Error bounds on the occupation of 24a in γ-butyrolactone

γ-Butyrolactone, C₄H₆O₂, has the SMILES O=C1CCCO1, whose order numbers its heavy atoms. The conformer taken has these (x, y, z) in Å: O1 (0.06, −0.07, 2.64), C2 (0, 0.06, 1.45), C3 (−0.12, −1.03, 0.38), C4 (0.28, −0.31, −0.91), C5 (−0.11, 1.14, −0.59), O6 (0.03, 1.28, 0.83), H on C3 (0.49, −1.89, 0.64), H on C3 (−1.17, −1.36, 0.36), H on C4 (−0.22, −0.69, −1.81), H on C4 (1.36, −0.38, −1.06), H on C5 (0.54, 1.89, −1.06), H on C5 (−1.15, 1.36, −0.86). Ĥ is the Coulomb Hamiltonian of 34 electrons (12 more are frozen) in 18 orbitals: 7a² 8a² 9a² 10a² 11a² 12a² 13a² 14a² 15a² 16a² 17a² 18a² 19a² 20a² 21a² 22a² 23a² of Hartree–Fock (RHF) in cc-pVDZ, and the lowest of the 13 virtual combinations closest to the STO-3G space. Its rounded integrals define a finite-basis problem, not the continuum one. Energies are in mEh, with totals counted from E(RHF) = −304.725 Eh. The Fock levels are 7a −1456 (47% on O6), 8a −1366 (48% on O1), 9a −1092 (30% on C4), 10a −989 (27% on C5), 11a −854 (29% on H), 12a −775 (29% on O6), 13a −708 (23% on H), 14a −692 (29% on O1), 15a −645 (35% on O1), 16a −608 (36% on H), 17a −592 (23% on O1), 18a −577 (27% on O1), 19a −538 (37% on O6), 20a −514 (30% on C4), 21a −498 (40% on H), 22a −449 (43% on O6), 23a −431 (62% on O1) and 24a 261 (59% on C2). Percentages are uncertified weights of orbitals on atoms (all H together) and, below, of vectors in excitations i → a of the RHF determinant (only the largest are listed).

ψ is the lowest of 171 ¹A states (in C₁), and A is the occupation of 24a, the number of electrons in that orbital. Operators are projected on these states. Enclose ⟨A⟩ in ψ from the means E, a and standard deviations σ, Δ of Ĥ, A in trial states φ: the normalized Møller–Plesset wavefunctions through a given order. A sharp floor under the second level may be used. Bounds are rounded outwards. Widths are taken from the printed bounds; other table entries, intermediate steps and diagnostics use unrounded values.

As an exception, ratios quoted in the text come from the printed numbers. Bounds on sin θ are rounded up, and the worst-case cos θ down.

The one-electron matrix of A has the rounded eigenvalues 0 (×17), 1. Filling the unrounded ones from either end with 17 pairs gives A₋ = 0 ≤ A ≤ A₊ = 2. The determinant is an eigenstate of A, with Δ = 0, and its σ² = 162² is 20% 22a² → 24a², 10% 21a 22a → 24a² and 6.6% 17a² → 24a². The second ¹A level (84% 23a → 24a), rounded down, is β = 243. A verified Cholesky factorization of Ĥ − β plus a rank-one term proves that only ψ lies below it (this step needs the whole matrix, and is not timed below).

Write ψ = φ cos θ + χ sin θ, with χ ⊥ φ. Any admixture of levels above β adds to the spread of φ's energy, so (Temple, Eckart) tan θ ≤ σ/(β − E), which for order 1 is 51.37/(243 + 19.9): at worst, sin θ = 0.1918 and cos θ = 0.9814. If B ⪰ 0 has mean b in φ, Cauchy–Schwarz gives ⟨B⟩ ≥ ⟨ψ|B|φ⟩²/b ≥ (b cos θ − Δ sin θ)²/b for a positive bracket (Weinhold). Here a = 0.019 and Δ = 0.1949. For B = A the bracket is 0.019×0.9814 − 0.1949×0.1918 = −0.019, which adds nothing to A₋. For B = 2 − A the bracket is 1.981×0.9814 − 0.1949×0.1918 = 1.907, so ⟨A⟩ ≤ 2 − 1.907²/1.981 ≈ 0.17.

The same steps for each trial state, with the milliseconds taken to find it, give:
φ | dimension | ms | E | σ | a | Δ | sin θ ≤ | lower | upper
RHF | 1 | <0.1 | 0.0 | 162 | 0.000 | 0 | 0.555 | A₋ | 0.62
order 1 | 171 | <0.1 | −19.9 | 51.4 | 0.019 | 0.195 | 0.192 | A₋ | 0.17
order 2 | 171 | 0.1 | −22.5 | 21.5 | 0.033 | 0.252 | 0.0807 | 0.004 | 0.086
order 3 | 171 | 0.1 | −23.0 | 9.44 | 0.039 | 0.276 | 0.0355 | 0.022 | 0.062
order 4 | 171 | 0.2 | −23.1 | 4.14 | 0.043 | 0.287 | 0.0156 | 0.034 | 0.053
order 6 | 171 | 0.2 | −23.1 | 0.729 | 0.0450 | 0.294 | 0.00274 | 0.0434 | 0.0467
order 8 | 171 | 0.3 | −23.1 | 0.103 | 0.04540 | 0.295 | 0.000387 | 0.04516 | 0.04563

The width at order 8 is 1.0% of 0.0455, the distance from RHF's 0 to the uncertified true 0.0455.

Diagonalization (uncertified) gives E₀ = −23.15 and ⟨A⟩ = 0.045454, and locates the slack. For some of the trial states, the table compares the bound on sin θ that an exact E₀ would allow with the true value, and then shows what the error χ is made of and how much it changes ⟨A⟩:
φ | E − E₀ | Eckart's √((E − E₀)/(β − E₀)) | true sin θ | χ | cosine of χ and (A − a)φ | linear term, sin 2θ ⟨χ, Aφ⟩ | ⟨A⟩ − a
order 1 | 3.3 | 0.12 | 0.069 | 61% doubles | 0.70 | 0.019 | 0.026
order 2 | 0.65 | 0.050 | 0.033 | 50% singles | 0.69 | 0.011 | 0.013
order 3 | 0.13 | 0.023 | 0.015 | 53% singles | 0.69 | 0.0057 | 0.0060
order 4 | 0.025 | 0.0098 | 0.0066 | 54% singles | 0.68 | 0.0026 | 0.0027
order 6 | 0.00076 | 0.0017 | 0.0011 | 52% singles | 0.68 | 0.00045 | 0.00045

At order 2, the bound on sin θ is 2.4 times the truth: it allows for an error only 266 above E₀, while the root-mean-square excitation is 656.

With order 8's sin θ ≤ 0.000387, other observables are bounded too:
observable | range | RHF | a | Δ | lower | upper
dipole moment μ_y, Σqy over all charges q, about the centre of nuclear charge (in D) | [−17.1, 14.8] | −1.1613 | −1.1770 | 2.39 | −1.1789 | −1.1751
inverse-distance sum at C4, Σ1/r over the active electrons, with r measured from the C4 nucleus (in a₀⁻¹) | [10.01, 11.32] | 11.1783 | 11.182853 | 0.0590 | 11.182807 | 11.182899

Varying O1–C2 (moving its two sides rigidly), with new orbitals, order 8 gives:
O1–C2 | β − E | σ | sin θ ≤ | range | a | Δ | lower | upper
1.00 Å | 376 | 0.0332 | 8.82×10⁻⁵ | [0, 2] | 0.024830 | 0.221 | 0.024791 | 0.024869
1.20 Å | 266 | 0.103 | 0.000387 | [0, 2] | 0.04540 | 0.295 | 0.04516 | 0.04563
1.40 Å | 197 | 0.294 | 0.00149 | [0, 2] | 0.0590 | 0.330 | 0.0579 | 0.0600
1.60 Å | 191 | 0.327 | 0.00172 | [0, 2] | 0.0363 | 0.259 | 0.0354 | 0.0373
1.90 Å | 204 | 0.0995 | 0.000488 | [0, 2] | 0.02327 | 0.212 | 0.02306 | 0.02348

So ⟨A⟩ is higher at 1.40 Å than at any other value shown.